Temple's inequality for a sum of exponentials

(a) A particle in three dimensions has H = −∇² + V with V = −12e^(−r) − 2e^(−2r) (ħ²/2m = 1). E₀ is its lowest energy. Enclose E₀ from the mean and variance of H in simple states, with a proved bound on the next level.
(b) As in (a), with V = −20e^(−r) − 2e^(−2r).

Bounds are rounded outwards (lower ones down, upper ones up), and energy variances are rounded up. Gaps and percentages come from the rounded numbers as printed.

(a) The ground state has no node, so work among s states. On u = rψ, with u(0) = 0, H acts as −u″ + Vu. Put z = 1 − e^(−r) ∈ (0, 1), so that z′ = 1 − z and V = −14 + 16z − 2z².

Let E₁ be the bottom of the rest of the spectrum in this sector. The Hulthén potential V₀ = −7/z has levels eₙ = −(7 + (n + 1)²)²/(2n + 2)² while (n + 1)² < 7, and a continuum from −7. Since
  z(V − V₀ − 49/8) = 7 − 161z/8 + 16z² − 2z³ = (z − 3/4)²(12 − 2z) + (z − 1/2)² ≥ 0
min–max gives E₁ ≥ −121/16 + 49/8 = −23/16.

If E₁ ≥ ρ, then (H − E₀)(H − ρ) ≥ 0, so a state of mean energy η < ρ and variance σ² gives Temple's bounds η − σ²/(ρ − η) ≤ E₀ ≤ η. Take ρ = −23/16.

For u = φ = z e^(−r/2), (H + 65/4)u = (2/z + 16z − 2z²)φ. Averaging over the normalized φ², ⟨zⁿ⁺¹⟩/⟨zⁿ⟩ = (n + 3)/(n + 4), so ⟨1/z²⟩ = 3, ⟨1/z⟩ = 3/2, ⟨z⟩ = 3/4, ⟨z²⟩ = 3/5, ⟨z³⟩ = 1/2 and ⟨z⁴⟩ = 3/7. Then
  (u, (H + 65/4)u) = ⟨2/z + 16z − 2z²⟩ = 3 + 12 − 6/5 = 69/5
  ‖(H + 65/4)u‖² = ⟨4/z² + 64 − 8z + 256z² − 64z³ + 4z⁴⟩ = 12 + 64 − 6 + 768/5 − 32 + 12/7 = 6766/35
so η = −65/4 + 69/5 = −49/20 and σ² = 6766/35 − (69/5)² = 503/175. Thus E₀ ≥ −49/20 − (503/175)/(−23/16 + 49/20) = −11995/2268 > −5.289.

For u = (1 + 5z/2)φ with φ = z e^(−3r/2), (H + 3)u = (−1/z + 51/4 − 337z/8 + 38z² − 5z³)φ. Averaging over the normalized φ², ⟨zⁿ⁺¹⟩/⟨zⁿ⟩ = (n + 3)/(n + 6), so ⟨1/z²⟩ = 10, ⟨1/z⟩ = 5/2, ⟨z⟩ = 1/2, ⟨z²⟩ = 2/7, ⟨z³⟩ = 5/28, ⟨z⁴⟩ = 5/42, ⟨z⁵⟩ = 1/12 and ⟨z⁶⟩ = 2/33. Then
  ‖u‖² = ⟨1 + 5z + 25z²/4⟩ = 1 + 5/2 + 25/14 = 37/7
  (u, (H + 3)u) = ⟨−1/z + 41/4 − 41z/4 − 1077z²/16 + 90z³ − 25z⁴/2⟩ = −5/2 + 41/4 − 41/8 − 1077/56 + 225/14 − 125/84 = −85/42
  ‖(H + 3)u‖² = ⟨1/z² − 51/(2z) + 3949/16 − 18403z/16 + 176225z²/64 − 3329z³ + 7461z⁴/4 − 380z⁵ + 25z⁶⟩ = 10 − 255/4 + 3949/16 − 18403/32 + 25175/32 − 16645/28 + 12435/56 − 95/3 + 50/33 = 7855/3696
so η = −3 + (−85/42)/(37/7) = −751/222 and σ² = (7855/3696)/(37/7) − (85/222)² < 0.256. Thus E₀ ≥ −751/222 − 0.256/(−23/16 + 751/222) > −3.515.

So −3.515 ≤ E₀ ≤ −3.382, a gap of 3.9% of the binding energy. Numerically (uncertified) E₀ ≈ −3.3935. On the same scale the lower bounds −5.289 and −3.515 miss it by 56% and 3.6%, and the upper bounds −2.450 and −3.382 by 28% and 0.34%. By Eckart's inequality the last state has a squared overlap of at least (ρ − η)/(ρ − E₀) ≥ (3455/1776)/(−23/16 + 3.515) ≥ 0.936 with the true one.

(b) Put z = 1 − e^(−r) ∈ (0, 1), so that z′ = 1 − z and V = −22 + 24z − 2z².

The Hulthén potential V₀ = −9/z has levels eₙ = −(9 + (n + 1)²)²/(2n + 2)² while (n + 1)² < 9, and a continuum from −9. Since
  z(V − V₀ − 13/2) = 9 − 57z/2 + 24z² − 2z³ = (z − 1/2)²(4 − 2z) + 18(z − 2/3)² ≥ 0
min–max gives E₁ ≥ −169/16 + 13/2 = −65/16.

Take ρ = −65/16.

For u = φ = z e^(−r), (H + 26)u = (3/z + 24z − 2z²)φ. Averaging over the normalized φ², ⟨zⁿ⁺¹⟩/⟨zⁿ⟩ = (n + 3)/(n + 5), so ⟨1/z²⟩ = 6, ⟨1/z⟩ = 2, ⟨z⟩ = 3/5, ⟨z²⟩ = 2/5, ⟨z³⟩ = 2/7 and ⟨z⁴⟩ = 3/14. Then
  (u, (H + 26)u) = ⟨3/z + 24z − 2z²⟩ = 6 + 72/5 − 4/5 = 98/5
  ‖(H + 26)u‖² = ⟨9/z² + 144 − 12z + 576z² − 96z³ + 4z⁴⟩ = 54 + 144 − 36/5 + 1152/5 − 192/7 + 6/7 = 13812/35
so η = −26 + 98/5 = −32/5 and σ² = 13812/35 − (98/5)² = 1832/175. Thus E₀ ≥ −32/5 − (1832/175)/(−65/16 + 32/5) = −14240/1309 > −10.879.

For u = (1 + 3z)φ with φ = z e^(−2r), (H + 7)u = (−1/z + 18 − 69z + 70z² − 6z³)φ. Averaging over the normalized φ², ⟨zⁿ⁺¹⟩/⟨zⁿ⟩ = (n + 3)/(n + 7), so ⟨1/z²⟩ = 15, ⟨1/z⟩ = 3, ⟨z⟩ = 3/7, ⟨z²⟩ = 3/14, ⟨z³⟩ = 5/42, ⟨z⁴⟩ = 1/14, ⟨z⁵⟩ = 1/22 and ⟨z⁶⟩ = 1/33. Then
  ‖u‖² = ⟨1 + 6z + 9z²⟩ = 1 + 18/7 + 27/14 = 11/2
  (u, (H + 7)u) = ⟨−1/z + 15 − 15z − 137z² + 204z³ − 18z⁴⟩ = −3 + 15 − 45/7 − 411/14 + 170/7 − 9/7 = −11/14
  ‖(H + 7)u‖² = ⟨1/z² − 36/z + 462 − 2624z + 7293z² − 9876z³ + 5728z⁴ − 840z⁵ + 36z⁶⟩ = 15 − 108 + 462 − 7872/7 + 21879/14 − 8230/7 + 2864/7 − 420/11 + 12/11 = 547/154
so η = −7 + (−11/14)/(11/2) = −50/7 and σ² = (547/154)/(11/2) − (1/7)² = 3708/5929. Thus E₀ ≥ −50/7 − (3708/5929)/(−65/16 + 50/7) > −7.346.

So −7.346 ≤ E₀ ≤ −7.142, a gap of 2.8% of the binding energy. Numerically (uncertified) E₀ ≈ −7.1737. On the same scale the lower bounds −10.879 and −7.346 miss it by 52% and 2.4%, and the upper bounds −6.400 and −7.142 by 11% and 0.44%. By Eckart's inequality the last state has a squared overlap of at least (ρ − η)/(ρ − E₀) ≥ (345/112)/(−65/16 + 7.346) ≥ 0.938 with the true one.